Interstitial ordering on the hexagonal lattice of chains, with V₁, V₂, W₁ and W₂

The infinite hexagonal lattice of chains consists of the integer points (x, y, z), with metric R² = 3x² + 3xy + 3y² + 2z². Each site has an occupation n = 0 or 1, and H = Σ V nᵢnⱼ + Σ W nᵢnⱼnₖ, counting each pair once, with couplings labelled by symmetry class. The particles model guest atoms in the octahedral holes of an hcp metal, ignoring any lower symmetry of the host. W₁ acts on every image of the equilateral triangle (0,0,0), (1,0,0), (0,1,0) (2 per site). W₂ acts on every image of the right triangle (0,0,0), (1,0,0), (0,0,1) (12 per site).

class | R² | example | pairs per site
1 | 2 | (0,0,0) to (0,0,1) | 1
2 | 3 | (0,0,0) to (1,0,0) | 3

Bound the least energy per site E₀ at each filling θ from 0 to 1, for (V₁, V₂, W₁, W₂) = (20, 9, 2, −1), (10, 7, 1, 3), (5, −1, 1, 1), (3, −2, 1, 1) and (−5, 5, −1, 1).

With spatial averages θ = ⟨n⟩, P = ⟨nᵢnⱼ⟩ and T = ⟨nᵢnⱼnₖ⟩, the energy per site is E = V₁P₁ + 3V₂P₂ + 2W₁T₁ + 12W₂T₂. An inequality that holds in every state of a small cluster can be averaged over all the cluster's symmetry images. That makes it a linear constraint on these moments in any configuration, periodic or not. Below, a, b, c, … are the values on a cluster's sites, in order, and brackets give the classes of their pairs. Coexisting domains of two structures attain the chord between their points (θ, E). Kanamori's method proves a chord to be E₀ by writing E minus the chord as a sum of nonnegative terms.

For (20, 9, 2, −1), E = 20P₁ + 27P₂ + 4T₁ − 12T₂. A search of periodic cells suggests these structures, with moments (θ, P₁, P₂, T₁, T₂):
I: the empty lattice; (0, 0, 0, 0, 0); E = 0
II: particles only where x − y − z ≡ 0 mod 3 (3-site cell); (1/3, 0, 0, 0, 0); E = 0
III: particles only where y + z ≡ 0 mod 2 (2-site cell); (1/2, 0, 1/6, 0, 0); E = 9/2
IV: vacancies only where x − y − z ≡ 0 mod 3 (3-site cell); (2/3, 1/3, 1/3, 0, 1/6); E = 41/3
V: the full lattice; (1, 1, 1, 1, 1); E = 39

On the equilateral triangle a (0,0,0), b (1,0,0), c (0,1,0) [all pairs in class 2; abc in T₁], ⟨ab(1−c) + ac(1−b) + bc(1−a)⟩ = 3P₂ − 3T₁, so L₁ = P₂ − T₁ ≥ 0.
On the tetrahedron a (0,0,0), b (1,0,0), c (0,1,0), d (0,0,1) [ad in class 1; abc in T₁; abd, acd in T₂], L₂ = ⟨abc(1−d) + ad(1−b)(1−c)⟩ = P₁ + T₁ − 2T₂ ≥ 0.
Chord I–II is exact, as E = 2L₁ + 6L₂ + 14P₁ + 25P₂ ≥ 0.
On the sites of L₁, L₃ = ⟨(1−a)(1−b)(1−c)⟩ = 1 − 3θ + 3P₂ − T₁ ≥ 0.
Chord II–III is exact, as E − (27θ − 9) = 6L₂ + 9L₃ + 14P₁ + 7T₁ ≥ 0.
On (0,0,0), (0,0,1) [in class 1], L₄ = ⟨(1−a)(1−b)⟩ = 1 − 2θ + P₁ ≥ 0.
Chord III–IV is exact, as E − (55θ − 23) = 6L₂ + 9L₃ + 14L₄ + 7T₁ ≥ 0.
On (0,0,0), (1,0,0) [in class 2], L₅ = ⟨(1−a)(1−b)⟩ = 1 − 2θ + P₂ ≥ 0.
Chord IV–V is exact, as E − (76θ − 37) = 6L₂ + 2L₃ + 14L₄ + 21L₅ ≥ 0.

So at chemical potential μ the ground state has θ = 1/3 for 0 < μ < 27, θ = 1/2 for 27 < μ < 55 and θ = 2/3 for 55 < μ < 76. A linear program at fixed θ also bounds E₀, starting from the range that the one-site moment leaves each term alone (Fréchet's inequalities). The table gives its bound at the θ of II, III and IV as larger clusters are admitted, and the worst gap there, relative to the 25/4 by which III beats a random arrangement with the same θ, which has E = 43/4.

θ | 1/3 | 1/2 | 2/3 | gap
each term alone (Fréchet) | −4 | −6 | 23/3 | 168%
plus L on ≤ 3 sites | −4 | −3/2 | 23/3 | 96%
plus L on ≤ 4 sites | 0 | 9/2 | 41/3 | 0

For (10, 7, 1, 3), E = 10P₁ + 21P₂ + 2T₁ + 36T₂. The candidates are:
I: θ = 0, E = 0
II: θ = 1/3, E = 0
III: θ = 1/2, E = 7/2
IV: θ = 2/3, E = 49/3
VI: vacancies only where 2x − 2y + 3z ≡ 0 mod 6 (6-site cell); (5/6, 2/3, 2/3, 1/2, 1/2); E = 119/3
V: θ = 1, E = 69

Chord I–II is exact, as E = 10P₁ + 21P₂ + 2T₁ + 36T₂ ≥ 0.
Chord II–III is exact, as E − (21θ − 7) = 7L₃ + 10P₁ + 9T₁ + 36T₂ ≥ 0.
On the rectangle a (0,0,0), b (1,0,0), c (0,0,1), d (1,0,1), add these lines, whose means follow the arrows:
  −(a + b + c + d) → −4θ
  abc + abd + acd + bcd → 4T₂
Over 2⁴ states the least sum is −2, so L₆ = 1 − 2θ + 2T₂ ≥ 0.
Chord III–IV is exact, as E − (77θ − 35) = 7L₃ + 10L₄ + 18L₆ + 9T₁ ≥ 0.
On a (0,0,0), b (1,0,0), c (0,1,0), d (0,0,1), e (1,0,1), f (0,1,1), add:
  −2(ad + be + cf) → −6P₁
  −2(ab + ac + bc + de + df + ef) → −12P₂
  2(abc + def) → 4T₁
  abd + abe + acd + acf + ade + adf + bce + bcf + bde + bef + cdf + cef → 12T₂
Over 2⁶ states the least sum is −4, so L₇ = 2 − 3P₁ − 6P₂ + 2T₁ + 6T₂ ≥ 0.
Chord IV–VI is exact, as E − (140θ − 77) = 10L₃ + 28L₄ + 27L₅ + 6L₇ ≥ 0.
On (0,0,0), (1,0,0), (0,0,1) [ac in class 1; ab in 2; abc in T₂], L₈ = ⟨a(1−b)(1−c)⟩ = θ − P₁ − P₂ + T₂ ≥ 0.
On the sites of L₁, ⟨a(1−b)(1−c) + b(1−a)(1−c) + c(1−a)(1−b)⟩ = 3θ − 6P₂ + 3T₁, so L₉ = θ − 2P₂ + T₁ ≥ 0.
Chord VI–V is exact, as E − (176θ − 107) = 46L₄ + 61L₅ + 36L₈ + 2L₉ ≥ 0.
So θ = 1/3 for 0 < μ < 21, θ = 1/2 for 21 < μ < 77, θ = 2/3 for 77 < μ < 140 and θ = 5/6 for 140 < μ < 176. At θ = 1/2 the linear program's bound, with Fréchet's inequalities always kept, drops from 7/2 to 0 without L₃. No other single L matters there.

For (5, −1, 1, 1), E = 5P₁ − 3P₂ + 2T₁ + 12T₂. The candidates are:
I: θ = 0, E = 0
VII: particles only where 2x − 2y + 3z ≡ 0, 2 mod 6 (6-site cell); (1/3, 0, 1/6, 0, 0); E = −1/2
III: θ = 1/2, E = −1/2
IV: θ = 2/3, E = 8/3
VI: θ = 5/6, E = 25/3
V: θ = 1, E = 16

Chord I–VII is exact, as E + (3/2)θ = (3/2)L₉ + 5P₁ + (1/2)T₁ + 12T₂ ≥ 0.
On the sites of L₇, add:
  −(ad + be + cf) → −3P₁
  −(ab + ac + bc + de + df + ef) → −6P₂
  2(abc + def) → 4T₁
  abd + abe + acd + acf + ade + adf + bce + bcf + bde + bef + cdf + cef → 12T₂
Over 2⁶ states the least sum is −1, so L₁₀ = 1 − 3P₁ − 6P₂ + 4T₁ + 12T₂ ≥ 0.
Chord VII–III is exact, as E + 1/2 = (1/2)L₁₀ + (13/2)P₁ + 6T₂ ≥ 0.
Chord III–IV is exact, as E − (19θ − 10) = (13/2)L₄ + 3L₆ + (1/2)L₁₀ ≥ 0.
Chord IV–VI is exact, as E − (34θ − 20) = 2L₃ + 11L₄ + 3L₅ + 2L₇ ≥ 0.
Chord VI–V is exact, as E − (46θ − 30) = 17L₄ + 13L₅ + 12L₈ + 2L₉ ≥ 0.
So θ = 1/3 for −3/2 < μ < 0, θ = 1/2 for 0 < μ < 19, θ = 2/3 for 19 < μ < 34 and θ = 5/6 for 34 < μ < 46. At θ = 1/2 the linear program's bound drops from −1/2 to −3/4 without L₁₀. No other single L matters there.

For (3, −2, 1, 1), E = 3P₁ − 6P₂ + 2T₁ + 12T₂. The candidates are:
I: θ = 0, E = 0
VIII: particles only where z ≡ 0 mod 2 (2-site cell); (1/2, 0, 1/2, 1/2, 0); E = −2
IV: θ = 2/3, E = 1
VI: θ = 5/6, E = 5
V: θ = 1, E = 11

Chord I–VIII is exact, as E + 4θ = 2L₁ + 4L₉ + 3P₁ + 12T₂ ≥ 0.
Chord VIII–IV is exact, as E − (18θ − 11) = 6L₄ + 3L₆ + L₇ ≥ 0.
Chord IV–VI is exact, as E − (24θ − 15) = 2L₃ + 9L₄ + 2L₇ ≥ 0.
Chord VI–V is exact, as E − (36θ − 25) = 15L₄ + 10L₅ + 12L₈ + 2L₉ ≥ 0.
So θ = 1/2 for −4 < μ < 18, θ = 2/3 for 18 < μ < 24 and θ = 5/6 for 24 < μ < 36.

For (−5, 5, −1, 1), E = −5P₁ + 15P₂ − 2T₁ + 12T₂. The candidates are:
I: θ = 0, E = 0
IX: particles only where x − y ≡ 0 mod 3 (3-site cell); (1/3, 1/3, 0, 0, 0); E = −5/3
IV: θ = 2/3, E = 16/3
VI: θ = 5/6, E = 35/3
V: θ = 1, E = 20

Chord I–IX is exact, as E + 5θ = 2L₁ + 5L₈ + 18P₂ + 7T₂ ≥ 0.
On the tetrahedron a (0,0,0), b (1,0,0), c (0,1,0), d (0,0,1) [ad in 1; ab, ac in 2; abc in T₁; abd, acd in T₂], L₁₁ = ⟨abcd + a(1−b)(1−c)(1−d)⟩ = θ − P₁ − 2P₂ + T₁ + 2T₂ ≥ 0.
Chord IX–IV is exact, as E − (21θ − 26/3) = (25/3)L₃ + (1/3)L₁₀ + 4L₁₁ + T₁ ≥ 0.
Chord IV–VI is exact, as E − (38θ − 20) = 6L₃ + L₄ + 9L₅ + 2L₇ ≥ 0.
Chord VI–V is exact, as E − (50θ − 30) = 2L₃ + 7L₄ + 21L₅ + 12L₈ ≥ 0.
So θ = 1/3 for −5 < μ < 21, θ = 2/3 for 21 < μ < 38 and θ = 5/6 for 38 < μ < 50.

The searches whose results were kept took 2 s.